Extending a lower bound as orbitals are added: one C–C π bond and one Si–C σ bond of vinylsilane with its C2–Si bond stretched to 2.20 Å

Vinylsilane (C₂H₆Si, SMILES C=C[SiH3], with its heavy atoms numbered from the left), with its C2–Si bond stretched from 1.88 to 2.20 Å. Bond lengths in Å: C1–C2 1.32. We keep 4 electrons in 4 localized RHF/6-31G* orbitals, and freeze the other 28. Filled in the mean field: 1 = σ(C2–Si), 2 = π(C1–C2). Empty: 3 = π*(C1–C2), 4 = σ*(C2–Si).

Let a_p and b_p remove an up and a down electron from orbital p, and E_pq = a_p†a_q + b_p†b_q. Then H = Σ h_pq E_pq + ½ Σ (pq|rs) (E_pq E_rs − δ_qr E_ps) is defined by these rounded integrals, with h_pq = h_qp and (pq|rs) = (qp|rs) = (rs|pq). Any others are set to zero. That can drop small repulsion integrals. With that and the rounding, this H is only a model of the active space. Energies are in millihartree.
h11 = −1742, h22 = −1493, h33 = −1236, h44 = −1099, h14 = −243, h23 = 175
(11|11) = 552, (11|22) = 346, (11|33) = 371, (11|44) = 448, (22|22) = 449, (22|33) = 462, (22|44) = 298, (33|33) = 503, (33|44) = 319, (44|44) = 414
(12|12) = 18, (13|13) = 24, (14|14) = 112, (23|23) = 134, (24|24) = 8, (34|34) = 14
(11|14) = 79, (11|23) = −97, (22|14) = 87, (33|14) = 104, (33|23) = −3, (44|14) = 45, (44|23) = −79
(12|13) = −20, (12|24) = 9, (12|34) = −13, (13|24) = −11, (13|34) = 16, (14|23) = −42, (24|34) = −10

We have numbered the empty orbitals roughly in order of falling occupation, from a preliminary diagonalization of the whole active space. We begin with orbitals 1 to 3, dropping every term of H that has another, and then bring back orbital 4. H, E₀, the operators and the sums over orbitals always refer to the orbitals kept so far.

E₀ is the lowest energy of this finite-basis H for 4 electrons with total spin 0. ⟨H⟩ is linear in the moments γ_pq = ⟨E_pq⟩ and Γ(pq|rs) = ⟨E_pq E_rs⟩ − δ_qr γ_ps, the spin-free one- and two-electron reduced density matrices (RDMs). As H is real, we can take the state to be real, with γ_pq = γ_qp and Γ(pq|rs) = Γ(rs|pq) = Γ(qp|sr). Minimizing ⟨H⟩ over all values of the moments that meet a chosen set of necessary conditions is a semidefinite program, and gives a lower bound (the variational 2-RDM method, or bootstrap).

Our operators are the excitations E_pq, the triplet excitations M_pq = √6 b_p†a_q, the singlet pairs S_pq = b_q a_p + b_p a_q, the triplet pairs T_pq = √6 a_q a_p, the hole pairs S† and T†, and c_p = √2 a_p and c†. The square roots only clear fractions. Averaging a state over all directions of its spin leaves γ and Γ unchanged, so we always do so, for trial states too. Then γ and Γ determine the averages of our operators' products. Normal ordering gives
⟨E_pq†E_rs⟩ = δ_pr γ_qs + Γ(qp|rs)
⟨M_pq†M_rs⟩ = 3δ_pr γ_qs − Γ(qp|rs) − 2Γ(qs|rp)
⟨T_pq†T_rs⟩ = Γ(pr|qs) − Γ(ps|qr)
For holes, add 2δ_pq w_rs + 2δ_rs w_pq − δ_ps w_rq − δ_rq w_ps to each Γ(pq|rs), where w = δ − γ.

The N-representability conditions that we impose are:
- Sum rules, two for the number of electrons and one for the total spin: Σ γ_pp = 4, Σ_r Γ(pq|rr) = 3γ_pq and Σ_r Γ(pr|rq) = 0.
- Box bounds: 0 ≤ γ_pp ≤ 2, 0 ≤ Γ(pp|qq) ≤ 4, and any other γ is within ±1 and Γ within ±2.
- ⟨A†A⟩ ≥ 0 for each single operator A above.
- The square O†O has ⟨O†O⟩ ≥ 0 for every real combination O of the operators in a chosen basis, so that their moment matrix ⟨A†B⟩ is positive semidefinite. It has a block for each type of operator, and the constant 1 counts as type E. Complete blocks give the P (S, T), Q (S†, T†) and G (E, M) conditions. With only two holes, as at the start, Q alone would already be exact.

This H is small enough to diagonalize, so we do that first. To make a trial state, we take the main kets of the exact lowest state, and optimize and round their amplitudes. This trial state, which we don't normalize, gives an upper bound. In its kets, pq creates the singlet pair a_p†b_q† + a_q†b_p†, and pp creates a_p†b_p†.
ψ = 50|11 22⟩ − 10|11 33⟩ − |22 33⟩
Its energy is U ≈ −4147.622, and its correlation energy, counted from its first ket, is 27. The orbitals hold 2.00, 1.92 and 0.08 electrons. By the gap we mean U minus the lower bound, and by a gain or loss a rise or fall of the lower bound. We also solve with complete blocks beforehand, and use that bound and E₀ to judge our progress and decide when to stop.

We start with the operators that act only within orbitals {1} or {2, 3}:
Complete blocks: c, c†
Block E: all but E12, E13, E21 and E31
Block M: M11, M22, M23, M32, M33
Block S: all but S12 and S13
Block S†: all but S12† and S13†
Block T: T23
Block T†: T23†
The bound is then −4147.651.

At each step we look for single operators or small groups that would rule out the current minimizer, and shortlist them, mainly by cheap estimates that use ψ. We try each candidate by solving again, and keep the one that raises the bound most per operator. Those that we show or work through are picked afterwards: the winner, and a sample that favours large gains and violations. Choices are made before rounding, and ties or very near ties are broken arbitrarily. Gains, losses and computed bounds follow from the rounded gaps, so a very small gain or loss shows as zero. Moments, matrix entries, weights and other diagnostics are each rounded from unrounded values, so they can disagree in the last digits, or show as zero when small. Numbers are computed in floating point unless they are called proved. Proved bounds are rounded outwards, and the windows between them come from the printed numbers, as do percentages. By the minimizer we mean the optimal moments, taken near their analytic centre if they aren't unique.

We add nothing here, and accept this gap against the 0.029 that complete blocks would leave. We try removing each operator in turn, and drop 20 that add little. We keep these, with a gap of 0.029:
Block M: M23, M32, M33
Block S†: all but S12† and S13†

The sum-of-squares certificate for the conditions that we chose, rounded to rational numbers and verified in exact arithmetic, proves E₀ ≥ −4147.652.

With the trial state, we have proved −4147.652 ≤ E₀ ≤ −4147.622, a window of 0.030, or 0.11% of ψ's correlation energy. Our earlier diagonalization gave E₀ ≈ −4147.651, so the lower bound is off by 0.001 and the upper by 0.029.

Now bring back orbital 4, σ*(C2–Si). That can lower E₀, so the last lower bound need not hold.

As before, we first diagonalize H, solve with complete blocks, and make a trial state:
ψ = 200|11 22⟩ − 38|11 33⟩ − 22|22 44⟩ − 5|12 34⟩ + 5|33 44⟩ + 3|14 23⟩ − 3|22 33⟩
Its energy is U ≈ −4163.919, and its correlation energy, counted from its first ket, is 43. The orbitals hold 1.97, 1.93, 0.07 and 0.03 electrons.

With the basis that we have, the bound is −5564.

The dual solution is a certificate: it writes ⟨H⟩ as the bound plus nonnegative terms, such as weighted squares. A term's slack is its value in ψ, so the slacks add up to the gap and show where the bound, or ψ, falls short. In a tight certificate, an operator's square can therefore have a large weight only if the operator nearly annihilates ψ. A certificate's split into squares isn't unique, so squares that we quote in different places can come from different splits.

No operator in the basis acts on the new orbital yet. So for as long as box bounds account for over 30% of the gap, we try whole classes of operators that do, and keep the class that gains most per operator if it closes at least a fifth of the gap. The gap is 1400.
Slack in each block or other part of the certificate, leaving out any that rounds to zero: box bounds 1385, single operators 5, M 1, S† 9.
Terms with most slack, taking at most one from each block: 112(2 + Γ(14|14)) has 200; 84(2 − Γ(14|32)) has 171.
The off-diagonal moments that lower the minimizer's energy most, relative to ψ, are Γ(14|33) = −2 (0.00 in ψ; coefficient 208 in ⟨H⟩, counting every term with this moment), Γ(11|23) = 2 (0.00 in ψ; coefficient −194 in ⟨H⟩) and Γ(14|22) = −2 (0.00 in ψ; coefficient 174 in ⟨H⟩).
add | gain
E14, E24, E34 | 40
E14, E24, E34, E41, E42, E43, E44 | 482
E41, E42, E43 | 32
M14, M24, M34 | 355
M14, M24, M34, M41, M42, M43, M44 | 796
M41, M42, M43 | 234
S14, S24, S34, S44 | 260
S14†, S24†, S34†, S44† | 716
T14, T24, T34 | 0
T14†, T24†, T34† | 0
We keep S14†, S24†, S34† and S44†.

The gap is 684.
Off the diagonal, the energy is lowered most by γ14 = 1 (0.00 in ψ; coefficient −486 in ⟨H⟩), Γ(11|23) = 2 (0.00 in ψ; coefficient −194 in ⟨H⟩) and Γ(14|33) = −1.20 (0.00 in ψ; coefficient 208 in ⟨H⟩).
add | gain
E14, E24, E34 | 24
E14, E24, E34, E41, E42, E43, E44 | 122
E41, E42, E43 | 17
M14, M24, M34 | 244
M14, M24, M34, M41, M42, M43, M44 | 326
M41, M42, M43 | 130
S14, S24, S34, S44 | 95
T14, T24, T34 | 28
T14†, T24†, T34† | 18
We keep M14, M24 and M34.

We try the classes once more, but the one that gains most per operator would close less than a fifth of the gap, so we leave it out.

Step 1. The gap is 440. We try 22 candidates, and show 11.
Slack by part: box bounds 395, single operators 2, M 9, S† 34.
Terms with most slack: 71(2 − Γ(14|32)) has 144; 73(2 − Γ(14|23)) has 138.
(a) The minimizer has Γ(34|34) = −1.85 (0.00 in ψ; coefficient 14 in ⟨H⟩), γ33 = 0.08, γ44 = 0.08, Γ(33|44) = 0.08 and Γ(34|43) = 0.04. For O = M34 − M43,
⟨O†O⟩ = [3γ44 − 2Γ(33|44) − Γ(34|43)] + [3γ33 − 2Γ(33|44) − Γ(34|43)] + 6Γ(34|34) = 0.04 + 0.04 − 11.10 = −11.02, against 0.3 in ψ.
Adding M43 gains 16.
(b) The minimizer has Γ(14|32) = 2 (−0.03 in ψ; coefficient −84 in ⟨H⟩), Γ(14|41) = 0.01 and Γ(23|32) = 0.00. For O = E14 − E23,
⟨O†O⟩ = [γ44 + Γ(14|41)] + [γ33 + Γ(23|32)] − 2Γ(14|32) = 0.09 + 0.08 − 4.00 = −3.83, against 0.17 in ψ.
Adding E14 and E23 would constrain Γ(14|32), whose box-bound term has slack 144. They gain 135.
(c) The minimizer has γ11 = 1.92, Γ(11|22) = 3.70, Γ(12|21) = −1.86 and Γ(12|34) = −0.91. For O = M21 + M34,
⟨O†O⟩ = [3γ11 − 2Γ(11|22) − Γ(12|21)] + [3γ44 − 2Γ(33|44) − Γ(34|43)] − 2[Γ(12|34) + 2Γ(14|32)] = 0.22 + 0.04 − 6.18 = −5.92, against 0.33 in ψ.
Adding M21 would constrain Γ(14|32), Γ(12|24) and Γ(14|22), whose box-bound terms have slack 144 + 97 + 5 = 246. It gains 142.
Gains from other candidates: E14, E23 and E32 → 260; M11 → 7; M31 → 140; M42 → 3; M44 → 56; S13† → 137; T13 and T24 → 120; T14 and T23 → 8.
We keep M21, which moves an electron from σ(C2–Si) to π(C1–C2) and flips its spin.

Step 2. The gap is 298.3. We try 23 candidates.
Terms with most slack: 73(2 − Γ(14|23)) has 138; 51(2 + Γ(12|24)) has 103.
As a check, we then solve for each operator not yet in block M, with these gains: M11 → 7.2; M12 → 8.8; M13 → 16.4; M22 → 104.7; M31 → 163.0; M41 → 8.6; M42 → 2.6; M43 → 23.8; M44 → 108.9.
And for each not yet in block S†: S12† → 67.6; S13† → 59.6.
The best of these is also the best of our candidates. We keep M31, which moves an electron from σ(C2–Si) to π*(C1–C2) and flips its spin. The new certificate has M31 in the square of M24 − 0.53 M34 + 0.52 M31 − 0.24 M21, with weight 47, and its cross terms with M31 supply 51 of the coefficient 208 of Γ(14|33) in ⟨H⟩.

Step 3. The gap is 135.3. We try 22 candidates, and show 10.
Terms with most slack: the square of M24 − 0.6 M34 + 0.53 M31 − 0.29 M21 with weight 45 has 63; the square of S14† − 0.99 S11† − 0.58 S44† − 0.26 S33† + … with weight 31 has 32.
(a) The minimizer has Γ(12|24) = −0.73 (0.00 in ψ; coefficient 18 in ⟨H⟩), Γ(11|44) = 0.65 (0.00 in ψ), γ22 = 1.59 (1.93 in ψ), γ44 = 0.36, Γ(14|22) = 0.55, Γ(14|41) = −0.29 and Γ(22|22) = 1.59. For O = M14 − M22,
⟨O†O⟩ = [3γ44 − 2Γ(11|44) − Γ(14|41)] + [3γ22 − 3Γ(22|22)] + 2[2Γ(12|24) + Γ(14|22)] = 0.07 + 0.00 − 1.82 = −1.75, against 0.09 in ψ.
Adding M22 gains 37.8.
(b) The minimizer has Γ(14|23) = 1.76 (0.11 in ψ; coefficient −84 in ⟨H⟩) and Γ(13|24) = −1.17 (0.02 in ψ; coefficient −22 in ⟨H⟩). For A = T12† and B = T34†,
⟨A†A⟩ = 6 − 3γ11 − 3γ22 + Γ(11|22) − Γ(12|21) = 0.10
⟨A†B⟩ = Γ(13|24) − Γ(14|23) = −2.93, ⟨B†B⟩ = 6 − 3γ33 − 3γ44 + Γ(33|44) − Γ(34|43) = 4.72
So O = A + 0.5B has ⟨O†O⟩ = −1.7, against 1.3 in ψ.
Adding T12† and T34† gains 29.8.
(c) The minimizer has Γ(12|43) = 2 (0.00 in ψ; coefficient −26 in ⟨H⟩), γ33 = 0.10, Γ(11|33) = 0.13, Γ(13|31) = −0.08, Γ(13|42) = −1.91, Γ(22|44) = 0.05 and Γ(24|42) = 0. For O = M13 + 0.8 M24,
⟨O†O⟩ = [3γ33 − 2Γ(11|33) − Γ(13|31)] + 0.64[3γ44 − 2Γ(22|44) − Γ(24|42)] − 1.6[2Γ(12|43) + Γ(13|42)] = 0.12 + 0.63 − 3.34 = −2.59, against 0.02 in ψ.
Adding M13 gains 19.0.
Gains from other candidates: E12 and E34 → 7.6; E13 and E24 → 7.3; E14 and E32 → 41.5; M11 → 9.4; M43 → 28.6; S12† → 14.1; T24 and T34 → 2.4.
We keep M22, which flips the spin in π(C1–C2). The new certificate has M22 in the square of M22 − 0.91 M23 + 0.8 M33 − 0.43 M14 + …, with weight 44, and its cross terms with M22 supply 38 of the coefficient 174 of Γ(14|22) in ⟨H⟩.

Step 4. The gap is 97.5. We try 22 candidates, and show 11.
Terms with most slack: the square of M24 + 0.3 M31 − 0.17 M34 + 0.03 M21 with weight 82 has 31; the square of S11† + 0.45 S44† − 0.28 S23† + 0.27 S33† + … with weight 36 has 24; 4.0(2 − Γ(12|43)) has 8.
(a) The minimizer has Γ(34|34) = −1.74 (0.00 in ψ; coefficient 14 in ⟨H⟩), γ33 = 0.16, γ44 = 0.17, Γ(33|44) = 0.30 and Γ(34|43) = −0.12. For O = M34 − M43,
⟨O†O⟩ = [3γ44 − 2Γ(33|44) − Γ(34|43)] + [3γ33 − 2Γ(33|44) − Γ(34|43)] + 6Γ(34|34) = 0.03 + 0.00 − 10.44 = −10.41, against 0.3 in ψ.
Adding M43 gains 22.2.
(b) The minimizer has Γ(12|43) = 2 (0.00 in ψ; coefficient −26 in ⟨H⟩), γ22 = 1.82, Γ(12|21) = −1.82 and Γ(12|34) = −0.31. For O = E34 − 0.7 E12 + 0.6 E43,
⟨O†O⟩ = [γ44 + Γ(34|43)] + 0.49[γ22 + Γ(12|21)] + 0.36[γ33 + Γ(34|43)] − 1.4Γ(12|43) + 1.2Γ(34|34) − 0.84Γ(12|34) = 0.05 + 0.00 + 0.01 − 2.80 − 2.09 + 0.26 = −4.57, against 0.04 in ψ.
Adding E12, E34 and E43 gains 19.4.
Gains from other candidates: E21, E34 and E43 → 18.0; E21 and E43 → 7.8; M13 → 14.6; M41 → 9.5; M42 → 7.7; S33 and S44 → 10.9; T12 and T34 → 14.9; T14 and T23 → 7.9; T14† and T23† → 7.9.
We keep M43, which moves an electron from π*(C1–C2) to σ*(C2–Si) and flips its spin. The new certificate has M43 in the square of M43 + 0.2 M24 − 0.12 M21 − 0.09 M34 + …, with weight 17, and its cross terms with M43 supply 8.6 of the coefficient 14 of Γ(34|34) in ⟨H⟩.

Step 5. The gap is 75.3. We try 22 candidates, and show 8.
Slack by part: single operators 1, M 60, S† 14.
(a) The minimizer has γ22 = 1.810 (1.93 in ψ), Γ(12|12) = 0.062 (0.01 in ψ; coefficient 18 in ⟨H⟩), γ11 = 1.851 (1.97 in ψ), Γ(11|22) = 3.584 and Γ(12|21) = −1.810. For O = M12 + 0.7 M21,
⟨O†O⟩ = [3γ22 − 2Γ(11|22) − Γ(12|21)] + 0.49[3γ11 − 2Γ(11|22) − Γ(12|21)] − 4.2Γ(12|12) = 0.072 + 0.096 − 0.260 = −0.092, against 0.15 in ψ.
Adding M12 gains 1.5.
(b) The minimizer has Γ(14|23) = 1.48 (0.11 in ψ; coefficient −84 in ⟨H⟩), γ33 = 0.16, γ44 = 0.17, Γ(14|32) = 0.20, Γ(14|41) = −0.03, Γ(23|23) = −0.48 and Γ(23|32) = −0.01. For O = E14 − 0.6 E32 − 0.5 E23,
⟨O†O⟩ = [γ44 + Γ(14|41)] + 0.36[γ22 + Γ(23|32)] + 0.25[γ33 + Γ(23|32)] − 1.2Γ(14|23) − Γ(14|32) + 0.6Γ(23|23) = 0.14 + 0.65 + 0.04 − 1.78 − 0.20 − 0.29 = −1.44, against 0.43 in ψ.
Adding E14, E23 and E32 gains 41.3.
(c) For O = E14 − 0.6 E32,
⟨O†O⟩ = [γ44 + Γ(14|41)] + 0.36[γ22 + Γ(23|32)] − 1.2Γ(14|23) = 0.14 + 0.65 − 1.78 = −0.99, against 0.59 in ψ.
Adding E14 and E32 gains 24.3.
Gains from other candidates: E14, E23 and E41 → 38.4; M41 → 11.5; M44 → 3.4; T12 and T34 → 16.4; T12† and T34† → 16.4.
We keep E14, E23 and E32. To see why E23 and E32 go together, note that E23|11 33⟩ = E32|11 22⟩. These kets have amplitudes −38 and 200 in ψ, so they cancel in E23 + 0.19 E32. Its square averages to 0.0060 in ψ, against 0.075 for E23 alone. The new certificate has E32 in the square of E23 − 0.63 E14 + 0.33 E32, with weight 85, and its cross terms with E32 supply −36 of the coefficient −84 of Γ(14|23) in ⟨H⟩.

In tables, O combines the new operators, and perhaps some already in the basis, so that its square has a negative average at the minimizer.

Step 6. The gap is 34.0. We try 22 candidates, and show 6.
add | O | ⟨O†O⟩ | in ψ | gain
E41 | E14 − E23 − 0.4 E32 + 0.4 E41 | −0.28 | 0.16 | 8.7
M11 | M11 + 0.9 M23 | −2.6 | 0.19 | 2.4
M41 | M14 − 0.9 M23 + 0.3 M32 − 0.3 M41 | −0.53 | 0.23 | 4.3
S12† | S12† − 0.3 S34† | −0.13 | 0.10 | 3.2
T24, T34 | T24 − T34 | −2.8 | 0.08 | 1.7
T12†, T13† | T12† + T13† | −2.8 | 0.08 | 1.7
We keep E41, which moves an electron from σ(C2–Si) to σ*(C2–Si). The new certificate has E41 in the square of E23 − 0.83 E14 + 0.28 E32 − 0.24 E41, with weight 52, and its cross terms with E41 supply −25 of the coefficient −84 of Γ(14|23) in ⟨H⟩.

Steps 7 to 11, showing only what we keep:
step | gap | add | O | ⟨O†O⟩ | in ψ | gain
7 | 25.26 | M41 | M14 − 0.9 M23 + 0.3 M32 − 0.3 M41 | −0.57 | 0.23 | 6.22
8 | 19.04 | M13 | M13 − M34 | −0.42 | 0.084 | 3.30
9 | 15.74 | E44 | E23 − E44 | −0.76 | 0.13 | 2.32
10 | 13.42 | M12 | M13 + 0.7 M12 − 0.4 M43 + 0.3 M21 | −0.089 | 0.080 | 1.76
11 | 11.66 | S11, S44 | S44 + 0.2 S11 | −0.069 | 0.031 | 1.92

With 21 operators added, the gap is 9.74. We stop here to keep the program small. We try removing each operator in turn, and drop S24† and S34†, which add little. The gap is then 9.74.

The sum-of-squares certificate for the conditions that we chose, rounded to rational numbers and verified in exact arithmetic, proves E₀ ≥ −4173.66. These are some of its main squares:
weight | operator | slack
155 | E14 − 0.26 E23 + 0.15 E41 − 0.15 E32 + … | 1.0
74 | M23 − 0.35 M33 − 0.19 M32 + 0.15 M14 + … | 1.6
66 | E23 + 0.2 E32 − 0.1 E44 − 0.09 E41 | 0.3
45 | S44 + 0.13 S11 | 0.1
45 | S11† + 0.25 S22† + 0.15 S44† + 0.08 S33† | 0.3
Note that E14|22 44⟩ = E41|11 22⟩. These kets have amplitudes −22 and 200 in ψ, so they cancel in E14 + 0.11 E41. Its square averages to 0.0058 in ψ, against 0.030 for E14 alone.
Note that M23|11 33⟩ = −M32|11 22⟩. These kets have amplitudes −38 and 200 in ψ, so they cancel in M23 − 0.19 M32. Its square averages to 0.0038 in ψ, against 0.21 for M23 alone.
Since E23 puts an electron into the nearly full π(C1–C2), it nearly annihilates ψ, and its square averages to only 0.075 there.

With the trial state, we have proved −4173.66 ≤ E₀ ≤ −4163.91, a window of 9.75, or 23% of ψ's correlation energy. Our earlier diagonalization gave E₀ ≈ −4164.17, so the lower bound is off by 9.49 and the upper by 0.26.

Here is a summary, with the gaps that complete blocks would leave, alone and with the T1 and T2 conditions (⟨O†O + OO†⟩ ≥ 0 for every cubic O):
orbitals | operators kept | gap | with P, Q and G | with T1 and T2 too
3 | 7 | 0.029 | 0.029 | 0.029
4 | 26 | 9.74 | 2.223 | 0.275